The mixture A₅B₄C in a three-dimensional trap, with Gaussian forces

Five bosons A of mass 1, four bosons B of mass 2 and one particle C of mass 4 move in ℝ³, each with p²/2m + ½mx² (ħ = ω = 1). A pair at distance r has V = 0.2 exp(−r²) for AA, V = 0.8 exp(−r²) for AB, V = −0.4 exp(−r²) for AC, V = 0.2 exp(−r²) for BB and V = 0.4 exp(−r²) for BC. E is the ground-state energy.

Bounds, including those on the pairs' levels, are rounded outwards (lower ones down, upper ones up). The gap and percentages come from the printed numbers.

The total mass is 5 + 8 + 4 = 17. Post's identity makes H − 3/2 a sum of pair terms ½wp² + ½kr² + V, with k = mm′/17 and w = (m + m′)²/(17mm′). Bazley's projection certifies their levels.
pair | number | k | w | √(wk) | first order | level ≥
AA | 10 | 1/17 | 4/17 | 0.11765 | 0.1765 + 0.0385 | 0.2094
AB | 20 | 2/17 | 9/34 | 0.17647 | 0.2647 + 0.2024 | 0.4007
AC | 5 | 4/17 | 25/68 | 0.2941 | 0.4412 − 0.1185 | 0.3086
BB | 6 | 4/17 | 4/17 | 0.23529 | 0.3529 + 0.0707 | 0.4189
BC | 4 | 8/17 | 9/34 | 0.3529 | 0.5294 + 0.1728 | 0.6886
So E ≥ 1.5 + 10 × 0.2094 + 20 × 0.4007 + 5 × 0.3086 + 6 × 0.4189 + 4 × 0.6886 = 18.4188.

The internal kinetic energy of A₅ and B₄ can be reshared, since any normalized mix of pᵢ − P/N, pⱼ − P′/N′ and two species' relative momentum is conjugate to r, with P and P′ their total momenta. A share s from N bosons of total mass M gives like pairs w = 4s/M, and n unlike pairs √w = Σ√(s(N − 1)²/Mn) + √((M + M′)²/17MM′n). A gives 0.26 (was 5/17) to AA, 0.3 (was 8/17) to AB and 0.44 (was 4/17) to AC; B gives 0.22 (was 5/17) to AB, 0.54 (was 8/17) to BB and 0.24 (was 4/17) to BC (0.42 s to optimize).
pair | w, rounded down | √(wk) | first order | level ≥
AA | 0.26 × 4/5 ≥ 0.20800 | 0.1106 | 0.1659 + 0.0409 | 0.2006
AB | [√(0.3 × 4/25) + √(0.22 × 9/160) + √(169/13600)]² ≥ 0.19519 | 0.1515 | 0.2273 + 0.2311 | 0.3740
AC | [√(0.44 × 16/25) + √(81/1700)]² ≥ 0.56091 | 0.36329 | 0.5449 − 0.0986 | 0.4362
BB | 0.54 × 1/2 ≥ 0.27000 | 0.25205 | 0.3781 + 0.0671 | 0.4408
BC | [√(0.24 × 9/32) + √(9/136)]² ≥ 0.26734 | 0.35469 | 0.5320 + 0.1722 | 0.6908
Now E ≥ 1.5 + 10 × 0.2006 + 20 × 0.3740 + 5 × 0.4362 + 6 × 0.4408 + 4 × 0.6908 = 18.5750.

From above take exp(−½Σar²), with a = 0.054 for AA, 0.056 for AB, 0.29 for AC, 0.22 for BB and 0.38 for BC. A pair has ⟨r²⟩ = (3/2)R and ⟨exp(−r²)⟩ = (1 + R)^(−3/2), where R is its resistance in a network of conductances a. Modes within A have stiffness 5 × 0.054 + 4 × 0.056 + 1 × 0.29 = 0.784 and within B have stiffness 5 × 0.056 + 4 × 0.22 + 1 × 0.38 = 1.54. Energies are rounded up.
pair | R | (3/4)a(1/m + 1/m′) | (3/4)kR | ⟨V⟩ | all such pairs
AA | 2/0.784 ≈ 2.551 | 0.0810 | 0.1126 | 0.0299 | 2.2350
AB | (4/5)/0.784 + (3/4)/1.54 + 1/1.862 ≈ 2.044 | 0.0630 | 0.1804 | 0.1507 | 7.8820
AC | (4/5)/0.784 + 1/2.095 ≈ 1.498 | 0.2719 | 0.2644 | −0.1013 | 2.1750
BB | 2/1.54 ≈ 1.2987 | 0.1650 | 0.2292 | 0.0574 | 2.7096
BC | (3/4)/1.54 + 1/2.1519 ≈ 0.95172 | 0.2138 | 0.3360 | 0.1468 | 2.7864
With the centre of mass, E ≤ 19.2880.

So 18.5750 ≤ E ≤ 19.2880. The gap 0.7130 is 15% of the trial state's Σ|⟨V⟩| = 4.75, and resharing closed 18% of Post's. Gaussians of the unrounded widths overshoot the reshared levels by totals of 0.0305 for AA, 0.5741 for AB, 0.0389 for AC, 0.0103 for BB and 0.0107 for BC, leaving 0.0485 for the trial state's extra kinetic energy and rounding. Repulsion wins, as E is above the free 15.

Changing only AB gives:
V for AB | A's share to AB | Post | reshared | upper
−0.8 exp(−r²) | 0.74 | 9.956 | 10.943 | 11.298
0.4 exp(−r²) | 0.33 | 17.346 | 17.470 | 17.687
1.6 exp(−r²) | 0.34 | 19.680 | 19.807 | 21.944